Casimir bounds for a Heisenberg magnet on an infinite decorated chain of four sites per cell

Site i has spin sᵢ and spin vector Sᵢ (ħ = 1). H is the sum of h over all shifts of the site numbers by multiples of 4. Enclose the ground-state energy per cell, e₀, for
  (a) h = 5S₁·S₂ + 5S₁·S₃ + 4S₁·S₆ + 2S₃·S₄ + 5S₃·S₈ + 2S₄·S₅ + 5S₄·S₇, with spin 2 on sites 1, 2 and 3; 3/2 on site 4
  (b) h = 4S₁·S₂ + S₁·S₃ + 3S₁·S₆ + 3S₃·S₄ + S₃·S₈ + 4S₄·S₅ + 3S₄·S₇, with spin 1/2 on sites 1, 2 and 3; 5/2 on site 4
  (c) h = S₁·S₂ + S₁·S₃ + S₁·S₆ + S₃·S₄ + S₃·S₈ + S₄·S₅ + S₄·S₇, with all spins 5/2

Bounds are rounded outwards (lower ones down, upper ones up). Percentages come from the rounded numbers as printed.

(a) Giving each term its own lowest eigenvalue, e₀ ≥ −147. Larger blocks can do better, and the addition of angular momenta solves some of them. Translates of a term count as the same term.

If the spins of two groups of sites add up to p ≥ q, the scalar product of their spin vectors is at least −q(p + 1). Allowing stars (a site with some of its neighbours), write h as the sum of the left sides in
  S₁·(S₂ + S₃) ≥ −2·5 = −10
  2S₁·(S₂ + S₃ + S₆) ≥ −2·2·7 = −28
  2S₅·(S₄ + S₆ + S₇ + S₁₀) ≥ −2·2·(17/2) = −34
  3S₈·(S₃ + S₁₁) ≥ −3·(3/2)·5 = −45/2
  2S₈·(S₃ + S₇ + S₁₁) ≥ −2·(3/2)·7 = −21
The shared terms add up: 1 + 2 + 2 = 5 for S₁·S₂, S₁·S₃; 2 + 2 = 4 for S₁·S₆; 3 + 2 = 5 for S₃·S₈, S₄·S₇. So e₀ ≥ −231/2 = −115.5.

Over all pairs of a group with total spin S, Σ Sᵢ·Sⱼ = [S(S+1) − Σ sᵢ(sᵢ+1)]/2. Allowing fully connected groups, write h as the sum of the left sides in
  S₁·S₂ ≥ −2·3 = −6
  2S₃·S₈ ≥ −2·(3/2)·3 = −9
  S₁·(S₂ + S₆) ≥ −10
  3S₁·(S₂ + S₃ + S₆) ≥ −3·2·7 = −42
  S₈·(S₃ + S₁₁) ≥ −(3/2)·5 = −15/2
  2S₈·(S₃ + S₇ + S₁₁) ≥ −21
  2[S₄·S₅ + S₄·S₇ + S₅·S₇] ≥ 2(3/4 − 15/4 − 2·6)/2 = −15
Here 1 + 1 + 3 = 5 for S₁·S₂; 2 + 1 + 2 = 5 for S₃·S₈; 1 + 3 = 4 for S₁·S₆; 3 + 2 = 5 for S₁·S₃; 1 + 2 + 2 = 5 for S₄·S₇. So e₀ ≥ −221/2 = −110.5. Allowing bipartite blocks (two groups with every bond between them) gains nothing.

For an upper bound, take the state, repeated every four sites, with
  S₁ᶻ = −2, S₂ᶻ = S₃ᶻ = 2, S₄ᶻ = −3/2
A bond between separate factors of the state gives ⟨Sᵢᶻ⟩⟨Sⱼᶻ⟩. This gives ⟨h⟩ = 5·(−2)·2 + 5·(−2)·2 + 4·(−2)·2 + 2·2·(−3/2) + 5·2·(−3/2) + 2·(−3/2)·(−2) + 5·(−3/2)·2 = −86.

Hence −110.5 ≤ e₀ ≤ −86, a gap of 28% of the trial energy's depth below the spectrum's mean (at 0).

(b) Term by term, e₀ ≥ −101/4.

Allowing stars, write h as the sum of the left sides in
  S₅·(S₄ + S₆) ≥ −(1/2)·4 = −2
  2S₅·(S₄ + S₆ + S₁₀) ≥ −2·(1/2)·(9/2) = −9/2
  S₅·(S₄ + S₆ + S₇ + S₁₀) ≥ −(1/2)·5 = −5/2
  2S₇·(S₄ + S₈) ≥ −2·(1/2)·6 = −6
  S₇·(S₄ + S₈ + S₁₂) ≥ −(1/2)·(17/2) = −17/4
Here 1 + 2 + 1 = 4 for S₄·S₅, S₁·S₂; 2 + 1 = 3 for S₁·S₆, S₄·S₇, S₃·S₄. So e₀ ≥ −77/4 = −19.25. Allowing fully connected groups gains nothing. Allowing bipartite blocks gains nothing.

For an upper bound, take the state, repeated every eight sites, with
  S₄ + S₆ (spin 3) and S₅ coupled to spin 5/2 down, with scalar product −2 and ⟨S₄ᶻ⟩ = −50/21, ⟨S₅ᶻ⟩ = 5/14, ⟨S₆ᶻ⟩ = −10/21
  S₈ + S₁₀ (spin 3) and S₉ coupled to spin 5/2 down, with scalar product −2 and ⟨S₈ᶻ⟩ = −50/21, ⟨S₉ᶻ⟩ = 5/14, ⟨S₁₀ᶻ⟩ = −10/21
  S₃ᶻ = S₇ᶻ = 1/2
In a group of sites at its largest spin p, Sᵢ acts as sᵢ/p times the group's spin, and an inner bond gives sᵢsⱼ. The moments follow from a rule: if spins p and q are coupled to total spin S with Sᶻ = S, the first has the mean z component [S(S+1) + p(p+1) − q(q+1)]/(2S + 2). Two cells give e₀ ≤ [4·(−1/3) + (5/14)·(1/2) + 3·(5/14)·(−10/21) + 3·(1/2)·(−50/21) + (1/2)·(−50/21) + 4·(−5/3) + 3·(−50/21)·(1/2) + 4·(−1/3) + (5/14)·(1/2) + 3·(5/14)·(−10/21) + 3·(1/2)·(−50/21) + (1/2)·(−50/21) + 4·(−5/3) + 3·(−50/21)·(1/2)]/2 = −9799/588 ≤ −16.6649.

Hence −19.25 ≤ e₀ ≤ −16.6649, a gap of 16% of the trial energy's depth below the spectrum's mean (at 0).

(c) Term by term, e₀ ≥ −245/4.

Allowing stars, write h as the sum of the left sides in
  (1/2)S₁·(S₂ + S₆) ≥ −(1/2)·(5/2)·6 = −15/2
  (1/2)S₅·(S₄ + S₆ + S₇ + S₁₀) ≥ −(1/2)·(5/2)·11 = −55/4
  (1/2)S₇·(S₄ + S₅ + S₈ + S₁₂) ≥ −55/4
  (1/2)S₈·(S₃ + S₇ + S₉ + S₁₁) ≥ −55/4
Here 1/2 + 1/2 = 1 for S₁·S₂, S₁·S₆, S₄·S₅, S₁·S₃, S₄·S₇, S₃·S₄, S₃·S₈. So e₀ ≥ −195/4 = −48.75.

Allowing fully connected groups, write h as the sum of the left sides in
  S₁·(S₂ + S₆) ≥ −(5/2)·6 = −15
  S₃·(S₄ + S₈) ≥ −15
  S₄·S₅ + S₄·S₇ + S₅·S₇ ≥ (3/4 − 3·(35/4))/2 = −51/4
So e₀ ≥ −171/4 = −42.75. Allowing bipartite blocks gains nothing.

For an upper bound, take coherent spins in a plane, with sites 1 to 4 at 0°, 180°, 240°, 90°, turning by 330° per cell. Each bond gives its coupling times sᵢsⱼ times a cosine. Leaving out any zeros, ⟨h⟩ = (25/4)·(−1) + (25/4)·(−1/2) + (25/4)·(−√3/2) + (25/4)·(−√3/2) + (25/4)·(−1) + (25/4)·(−1/2) + (25/4)·(−1/2) = −175/8 − 25√3/4 ≤ −32.7003.

Hence −42.75 ≤ e₀ ≤ −32.7003, a gap of 31% of the trial energy's depth below the spectrum's mean (at 0).